The 1sσ level of BH⁵⁺ at R = 0.3 bohr

An electron in ℝ³ has H = −½Δ − 5/r_A − 1/r_B in atomic units, with A and B fixed 0.3 apart. In ξ = (r_A+r_B)/0.3 and η = (r_B−r_A)/0.3, 1sσ has axial angular momentum m = 0, no node in ξ and no node in η. We enclose the 1sσ eigenvalue E.

Bounds are rounded outwards (lower ones down, upper ones up). Gaps and percentages come from the printed numbers, unless stated otherwise.

At R = 0 the level is the 1s state of charge 6, at −18. At large R, 1sσ becomes A's n = 1 parabolic state with n₁ = 0, n₂ = 0, at −25/2.

With E = −(200/9)p², 2r_Ar_B(H−E) splits into
X = −∂(ξ²−1)∂ + p²(ξ²−1) − 1.8ξ on ξ > 1 and Y = −∂(1−η²)∂ + p²(1−η²) − 1.2η on |η| < 1.
Let α be X's lowest eigenvalue, and β Y's lowest. Both grow with p, and they cancel at the p of 1sσ. So any p and λ with α ≥ λ ≥ −β prove E ≥ −(200/9)p², and the reverse inequalities prove the reverse.

For a lower bound take p = 0.84 and λ = −0.2, and put ν = 1.8/2p = 15/14 and x = 1.68(ξ−1). Expand in Laguerre functions, f = e^(−x/2) Σ cₖLₖ(x). X is the diagonal 3.36(k+1/2) − ν(ν−1) − 1.8, plus D†D with D = x d/dx + x/2 − 1/14. D†D is a sum of squares that link neighbouring k. Dropping the squares that reach k ≥ 2 can only lower X + 0.2. It leaves a diagonal tail ≥ 6.72 and this form, exact in the proof and rounded here:
0.003469c₀² + 3.363c₁² + (0.07143c₀ + c₁)².
Gaussian elimination, here and below on the exact form, gives the pivots 0.00857 (c₀), 3.77 (c₁). Each negative one counts an eigenvalue under λ, and with no negative pivot, α ≥ −0.2.

On series Σ (2l+1)uₗPₗ(η) of Legendre polynomials, Y − 0.2 has the form Σ [(2l+1)(l²+l−1.4)uₗ² + 1.2(l+1)(uₗ−uₗ₊₁)² + 0.7056(l+1)(l+2)(uₗ−uₗ₊₂)²/(2l+3)]. Dropping the squares that reach l ≥ 4 leaves a tail ≥ 18.6 and this symmetric 4×4 band matrix:
l | diagonal | to l+1 | to l+2 | pivot
0 | 0.2704 | −1.2 | −0.4704 | 0.270
1 | 6.247 | −2.4 | −0.8467 | 0.921
2 | 29.47 | −3.6 | – | 6.79
3 | 78.65 | – | – | 69.1
With no negative pivot, β ≥ 0.2 and E ≥ −(200/9)(0.84)² ≥ −15.68.

For an upper bound keep every square, but set the coefficients with k ≥ 2 or l ≥ 4 to zero, which can only raise α and β. At p = 0.835, λ = −0.205 and ν = 180/167, X + 0.205 gives
−0.008904c₀² + 3.331c₁² + (0.07784c₀ + c₁)² + (−0.9222c₁)²,
which is about −0.0028 at (c₀, c₁) = (1, 0), so α < −0.205. Y − 0.205 gives Σ [(2l+1)(l²+l−1.405)uₗ² + 1.2(l+1)(uₗ−uₗ₊₁)² + 0.697225(l+1)(l+2)(uₗ−uₗ₊₂)²/(2l+3)], which is about −0.24 at (u₀, u₁, u₂, u₃) = (29, 6, 1, 0). So β < 0.205 and E < −15.49.

Keeping N Laguerre and L Legendre terms, and tuning p, gives these bounds on E. The spreads are the distances between the two bounds on α, and on β, at the true p.
N | L | α spread | β spread | lower | upper | gap/(−E) | time
0 | 0 | – | – | −42.7 | none | – | 9 ms
2 | 2 | 0.0002 | 0.5 | −22.6 | −15.3 | 47% | 8 ms
2 | 4 | 0.0002 | 0.001 | −15.553 | −15.540 | 0.084% | 7 ms
3 | 6 | 2×10⁻⁵ | 2×10⁻⁷ | −15.54091 | −15.54073 | 0.0012% | 7 ms
4 | 6 | 3×10⁻⁶ | 2×10⁻⁷ | −15.540799 | −15.540774 | 0.00016% | 8 ms
5 | 6 | 5×10⁻⁷ | 2×10⁻⁷ | −15.5407863 | −15.5407809 | 3.5×10⁻⁵% | 8 ms
6 | 8 | 9×10⁻⁸ | <10⁻¹¹ | −15.54078281 | −15.54078199 | 5.3×10⁻⁶% | 9 ms
The first row, with no squares, solves 2p + 0.9/p − 0.81/p² = 3. With long cuts but one whole group of squares omitted, the bound is −25.1 without 1.2(1−η) (62% too low), −21.1 without p²(1−η²) (36% too low) and −15.580 without D†D (0.25% too low).

Uncertified, the eigenfunctions of X and Y for 1sσ have ⟨ξ⟩ = 1.617, ⟨ξ²⟩ = 2.990, ⟨η⟩ = 0.387 and ⟨η²⟩ = 0.403. So ⟨1/r_A⟩ = (20/3)(1.617 + 0.387)/(2.990 − 0.403) = 5.16, ⟨1/r_B⟩ = (20/3)(1.617 − 0.387)/(2.990 − 0.403) = 3.17. Their unrounded values give ⟨−½Δ⟩ = 13.4 and, by the virial theorem, dE/dR = 7.0.

Stretching BH⁵⁺ in 1sσ, cuts that reach a gap of 0.01% before rounding give:
R | p | N | L | E
0.15 | 0.44 | 3 | 4 | [−16.827, −16.825]
0.3 | 0.84 | 3 | 5 | [−15.542, −15.540]
0.5 | 1.3 | 2 | 6 | [−14.501, −14.499]
0.8 | 2.1 | 2 | 7 | [−13.760, −13.758]
1.2 | 3.1 | 2 | 8 | [−13.336, −13.335]
2.5 | 6.3 | 2 | 10 | [−12.901, −12.900]